Choosing moments to bound the energy of the anion of uracil in the Hubbard model

The neutral parent is C₄H₄N₂O₂, with the SMILES O=C1C=CNC(=O)N1. Its eight heavy atoms, numbered in that order, have one π orbital each, and the eight bonds are 1–2–…–7, 2–8 and 6–8. The Hamiltonian is H = −t Σ hᵢⱼ + Σ εᵢnᵢ + U Σ nᵢ↑nᵢ↓, where hᵢⱼ = Σσ (c†ᵢσ cⱼσ + h.c.) hops along a bond. Here t = 1 and U = 2, so energies are in units of t. The site energy εᵢ is −1 on oxygens 1 and 7, −2.5 on nitrogens 5 and 8, and 0 elsewhere.

E₀ is the lowest energy of this finite lattice model with 11 π electrons. Which of nine families of constraints raise a lower bound on it most cheaply?

Bounds are rounded outwards (lower ones down, upper ones up). Unless stated otherwise, gaps and percentages come from the printed numbers.

The Hückel levels are −3.510, −2.884, −1.765, −1.310, −0.845, 0.602, 0.983 and 1.728, so 11 free electrons leave an open shell, with one in the orbital at 0.602, at a total of −20.03. With the interaction, the best determinant found gives E₀ ≤ −12.0546, and a Lanczos vector of spin 1/2 over 1568 determinants gives E₀ ≤ −12.3003. Their difference, 0.2457, serves as the correlation energy.

A ground state chosen with total Sᶻ = ½ makes the matrix ⟨A†B⟩ positive semidefinite for A, B in any list of operators, and has ⟨A†(Σnᵢ − 11)⟩ = ⟨A†(Sᶻ − ½)⟩ = 0, so the least ⟨H⟩ under these conditions is a lower bound. The first list has 1, cᵢσ, nᵢ, nᵢ↑nᵢ↓, cᵢ↑cᵢ↓, the spins Sᵢ and their adjoints. There are 388 unknown moments, and the bound is −13.8153. No state has the optimal moments found. They make atom 2 empty, single and double with probabilities p₀ = 0.000, p₁ = 1.000 and p₂ = 0.000, for which Cauchy–Schwarz limits √(⟨h₁₂⟩² + ⟨h₂₃⟩² + ⟨h₂₈⟩²) to √(8p₁)(√p₀ + √p₂) = 0.00, yet they have √(1.063² + 1.291² + 0.465²) = 1.74.

At atom 2 the equations of motion are
  [c₂↑, H] = −c₁↑ − c₃↑ − c₈↑ + 2n₂↓c₂↑,
  [n₂↓c₂↑, H] = 2n₂↓c₂↑ − (n₂↓c₁↑ − S⁻₂c₁↓ + c†₁↓c₂↑c₂↓) − (n₂↓c₃↑ − S⁻₂c₃↓ + c†₃↓c₂↑c₂↓) − (n₂↓c₈↑ − S⁻₂c₈↓ + c†₈↓c₂↑c₂↓).
They suggest some of these nine candidates, each taken together with adjoints, spin-rotated images and i ↔ j:
- Hubbard operators: nᵢ↓cᵢ↑ on the 8 atoms
- hops: Σσ c†ᵢσ cⱼσ on the 8 bonds
- triplet pairs: cᵢ↑cⱼ↑ on the 8 bonds
- spin-dressed electrons: Sᶻᵢcⱼ↑ + S⁻ᵢcⱼ↓ on the 8 bonds
- charge-dressed electrons: nᵢcⱼ↑ on the 8 bonds
- pair-dressed holes: c†ⱼ↓cᵢ↑cᵢ↓ on the 8 bonds
- exchange operators: Sᵢ·Sⱼ on the 8 bonds
- two-site density matrices: ρ ⪰ 0 on the 8 bonds
- stationarity conditions: ⟨[H, A†B]⟩ = 0, true of any eigenstate, for A and B of the form cᵢ↑ or nᵢ↓cᵢ↑

Each round tries every candidate left. The table gives the share of the remaining gap that it closes, and in brackets the moments that it adds. Of those that close at least 2% and a third of the round's largest share, the best per added moment is kept. A row ends when its family is kept. We stop after six rounds. Figures for sets whose bounds aren't printed use unrounded values.

candidate | round 1 | round 2 | round 3 | round 4 | round 5 | round 6
Hubbard operators | 85% (168) | 80% (120)
hops | 36% (232) | 23% (200) | 2% (200) | 0.5% (180) | 0.1% (160) | 0.2% (156)
triplet pairs | 1% (148) | 1% (132) | 0% (132) | 0% (132) | 5% (92) | 5% (92)
spin-dressed electrons | 0.1% (474) | 37% (426) | 69% (618)
charge-dressed electrons | 43% (444) | 19% (396) | 45% (588) | 35% (916) | 38% (1184) | 51% (1048)
pair-dressed holes | 51% (408) | 31% (376) | 31% (568) | 38% (916)
exchange operators | 0% (172) | 0% (172) | 0% (172) | 0% (172) | 0% (172) | 0% (172)
two-site density matrices | 55% (48)
stationarity conditions | 0% (224) | 2% (208) | 17% (160) | 10% (160) | 14% (136)

round | added | moments | largest block | seconds for the kept set | E₀ ≥ | gap/correlation energy
1 | two-site density matrices | 436 | 23 | 0.5 | −12.9805 | 277%
2 | Hubbard operators | 556 | 23 | 0.7 | −12.4354 | 55%
3 | spin-dressed electrons | 1174 | 32 | 2.6 | −12.3426 | 17%
4 | pair-dressed holes | 2090 | 48 | 7.3 | −12.3267 | 11%
5 | stationarity conditions | 2226 | 48 | 9.5 | −12.3230 | 9.2%
6 | charge-dressed electrons | 3274 | 64 | 28 | −12.3115 | 4.6%

The spin-dressed electrons work together with the two-site density matrices: they raise the bound by under 0.001 in round 1, but by 0.255 in round 2. Once the spin-dressed electrons are in, the gain from charge-dressed electrons falls from 0.061 to 0.015. Leaving one family out of the final set multiplies its gap by 1.01 (two-site density matrices), 6.6 (Hubbard operators), 3.2 (spin-dressed electrons), 2.1 (pair-dressed holes), 1.48 (stationarity conditions) and 2.0 (charge-dressed electrons).

Here are some uncertified moments of the optima found, beside the trial state's. Spin correlations are left out where the energy needn't fix them yet.

moment | round 1 | round 2 | round 6 | trial state
⟨n₁⟩ | 1.687 | 1.685 | 1.696 | 1.698
⟨n₂⟩ | 1.048 | 1.079 | 1.082 | 1.085
⟨n₃⟩ | 1.043 | 1.151 | 1.184 | 1.185
⟨n₄⟩ | 1.035 | 1.118 | 1.157 | 1.158
⟨n₅⟩ | 1.707 | 1.754 | 1.778 | 1.780
⟨n₁↑n₁↓⟩ | 0.695 | 0.691 | 0.704 | 0.706
⟨n₂↑n₂↓⟩ | 0.123 | 0.206 | 0.228 | 0.230
⟨n₃↑n₃↓⟩ | 0.104 | 0.234 | 0.291 | 0.293
⟨n₄↑n₄↓⟩ | 0.090 | 0.189 | 0.226 | 0.229
⟨n₅↑n₅↓⟩ | 0.708 | 0.758 | 0.784 | 0.787
⟨h₁₂⟩ | 0.969 | 1.018 | 1.003 | 0.999
⟨h₂₃⟩ | 1.295 | 1.143 | 1.210 | 1.209
⟨h₂₈⟩ | 0.649 | 0.571 | 0.526 | 0.519
⟨h₃₄⟩ | 1.222 | 1.140 | 1.162 | 1.169
⟨h₄₅⟩ | 0.806 | 0.640 | 0.546 | 0.538
⟨S₁·S₂⟩ | – | – | −0.095 | −0.095
⟨S₂·S₃⟩ | – | – | −0.209 | −0.205
⟨S₂·S₈⟩ | – | – | −0.024 | −0.023
⟨S₃·S₄⟩ | – | – | −0.210 | −0.210

The mean occupations per one-electron orbital, each rounded on its own, are:

level | round 1 | round 2 | round 6 | trial state
−3.510 | 1.988 | 1.985 | 1.981 | 1.980
−2.884 | 1.992 | 1.996 | 1.996 | 1.996
−1.765 | 1.976 | 1.967 | 1.956 | 1.956
−1.310 | 1.966 | 1.960 | 1.968 | 1.967
−0.845 | 1.976 | 1.914 | 1.961 | 1.964
0.602 | 0.635 | 0.898 | 1.002 | 1.008
0.983 | 0.440 | 0.224 | 0.086 | 0.075
1.728 | 0.028 | 0.056 | 0.051 | 0.054

With the multipliers checked in interval arithmetic, the families kept give −12.3115 ≤ E₀ ≤ −12.3003.